Order of two Bloch levels at X in a rectangular lattice with plane group pm

A particle in the infinite continuum has H = −∇² + V, with

V = −0.4 C₁ + 0.3 C₂ − 0.5 C₃
C₁ = cos y
C₂ = sin y
C₃ = cos x sin y

The coordinates are the phases bᵢ·r of the cell's reciprocal basis, so ∇² = ∂x² + 0.5∂y², with energies in units of ħ²b₁²/2m. Reciprocal vectors G = (h, j) have integer entries, and |G|² = h² + 0.5j².

At Bloch vector k = (1/2, 0), sector A is even under (x, y) → (−x, y). Sector B is odd under (−x, y). Bound their lowest levels, E_A and E_B, and Δ = E_B − E_A.

Bounds are rounded outwards (lower ones down, upper ones up). Percentages, and bounds on Δ for this V, come from the printed numbers.

Term by term V ≥ −(0.4×1 + 0.3×1 + 0.5×1) = −1.2, and subdividing the cell proves V ≥ v = −0.895.

Sector A has symmetrized waves of kinetic energy 0.25, 0.75, 0.75, …, of which seven are needed.

function | kinetic energy t | mean square
f₁ = cos(x/2) | 0.25 | 1/2
f₂ = cos(x/2) cos y | 0.75 | 1/4
f₃ = cos(x/2) sin y | 0.75 | 1/4
f₄ = cos(x/2) cos 2y | 2.25 | 1/4
f₅ = cos(x/2) sin 2y | 2.25 | 1/4
f₆ = cos(3x/2) sin y | 2.75 | 1/4
f₇ = cos(3x/2) sin 2y | 4.25 | 1/4

C₁f₁ = f₂
C₂f₁ = f₃
C₃f₁ = (1/2) f₃ + (1/2) f₆
Vf₁ = −0.4 f₂ + 0.05 f₃ − 0.25 f₆
C₁f₂ = (1/2) f₁ + (1/2) f₄
C₂f₂ = (1/2) f₅
C₃f₂ = (1/4) f₅ + (1/4) f₇
Vf₂ = −0.2 f₁ − 0.2 f₄ + 0.025 f₅ − 0.125 f₇

So f₁ has energy θ = 0.25, and squared couplings (after normalization) w₂ = 0.4²/2 = 0.08, w₃ = 0.05²/2 = 0.00125 and w₆ = 0.25²/2 = 0.03125. Orthogonal to f₁ and f₂, H ≥ t + v ≥ 0.75 − 0.895 = −0.145. So E = −0.15 is a lower bound if the Schur complement of H − E on f₁ and f₂ is nonnegative. Each other function lowers that by at most the product of its couplings over t + v − E, which leaves 1/2 × [[a, b], [b, c]], with
a = 0.4 − 0.00125/0.005 − 0.03125/2.005 ≥ 0.1344
c = 0.45 − 0.0203125/1.505 − 0.0078125/3.505 ≥ 0.4342
b = −0.2
As a > 0 and ac ≥ b², E_A ≥ −0.15. From above, f₁ + u f₂ has energy (0.25 − 0.4 u + 0.375 u²)/(1 + 0.5 u²), and u = 0.64 gives E_A ≤ 0.123.

Sector B starts at t = 0.25, 0.75, 0.75, …, of which eight are needed.

function | t | mean square
g₁ = sin(x/2) | 0.25 | 1/2
g₂ = sin(x/2) sin y | 0.75 | 1/4
g₃ = sin(x/2) cos y | 0.75 | 1/4
g₄ = sin(3x/2) | 2.25 | 1/2
g₅ = sin(x/2) sin 2y | 2.25 | 1/4
g₆ = sin(x/2) cos 2y | 2.25 | 1/4
g₇ = sin(3x/2) sin y | 2.75 | 1/4
g₈ = sin(3x/2) cos 2y | 4.25 | 1/4

C₁g₁ = g₃
C₂g₁ = g₂
C₃g₁ = −(1/2) g₂ + (1/2) g₇
Vg₁ = 0.55 g₂ − 0.4 g₃ − 0.25 g₇
C₁g₂ = (1/2) g₅
C₂g₂ = (1/2) g₁ − (1/2) g₆
C₃g₂ = −(1/4) g₁ + (1/4) g₄ + (1/4) g₆ − (1/4) g₈
Vg₂ = 0.275 g₁ − 0.125 g₄ − 0.2 g₅ − 0.275 g₆ + 0.125 g₈

Here θ = 0.25, and w₂ = 0.55²/2 = 0.15125, w₃ = 0.4²/2 = 0.08 and w₇ = 0.25²/2 = 0.03125. Keeping g₁ and g₂, with E = −0.336 below 0.75 − 0.895:
a = 0.586 − 0.08/0.191 − 0.03125/2.191 ≥ 0.1528
c = 0.543 − 0.0734375/1.691 − 0.0078125/3.691 ≥ 0.4974
b = 0.275
As a > 0 and ac ≥ b², E_B ≥ −0.336. From above, g₁ + u g₂ has energy (0.25 + 0.55 u + 0.375 u²)/(1 + 0.5 u²), and u = −0.77 gives E_B ≤ 0.038.

So far −0.459 ≤ Δ ≤ 0.188, which leaves the order open. Now let P project on a sector's n functions of least kinetic energy, listed above or not. Ritz's upper bound ignores the rest. Schur's lower bound keeps the couplings to them, but lowers V to −0.895 among them. Aronszajn's lowers W = V + 0.895 ≥ 0 to WP(PWP)⁻¹PW, and also bounds the second level, which Temple's inequality needs.

sector | n | Ritz (upper) | Schur | Aronszajn | Temple | (upper − best lower)/splitting | time
A | 1 | 0.25 | −0.30 | −0.23 | no bound | 272% | 4 ms
A | 3 | 0.121 | 0.099 | 0.100 | 0.054 | 12% | 3 ms
A | 8 | 0.1082 | 0.1067 | 0.1067 | 0.1004 | 0.85% | 3 ms
A | 21 | 0.10702294 | 0.10702239 | 0.10702240 | 0.10701389 | 0.00031% | 4 ms
B | 1 | 0.25 | −0.48 | −0.31 | no bound | 317% | 3 ms
B | 3 | −0.041 | −0.082 | −0.077 | −0.141 | 20% | 3 ms
B | 8 | −0.0676 | −0.0699 | −0.0698 | −0.0779 | 1.2% | 3 ms
B | 21 | −0.06941148 | −0.06941235 | −0.06941234 | −0.06942310 | 0.00049% | 4 ms

Hence −0.17643528 ≤ Δ ≤ −0.17643388, and B is lower. Among all the levels at this k (uncertified), E_A is band 2 and E_B is band 1.

First-order perturbation theory gives Δ = 0, missing the splitting. Second order gives 0.25 − 0.08125/0.5 − 0.03125/2.5 ≈ 0.075 for A, which is provably too low, by about 18% of |Δ|. For B it gives 0.25 − 0.23125/0.5 − 0.03125/2.5 ≈ −0.225, which is provably too low, by about 88% of |Δ|.

With λV in place of V, the two unrounded second-order sums predict Δ ≈ −0.3 λ².

λ | predicted | certified Δ
−1 | −0.300 | [−0.177, −0.176]
0.25 | −0.0188 | [−0.0177, −0.0176]
0.5 | −0.0750 | [−0.0611, −0.0610]
1 | −0.300 | [−0.177, −0.176]
2 | −1.20 | [−0.434, −0.433]
4 | −4.80 | [−0.985, −0.984]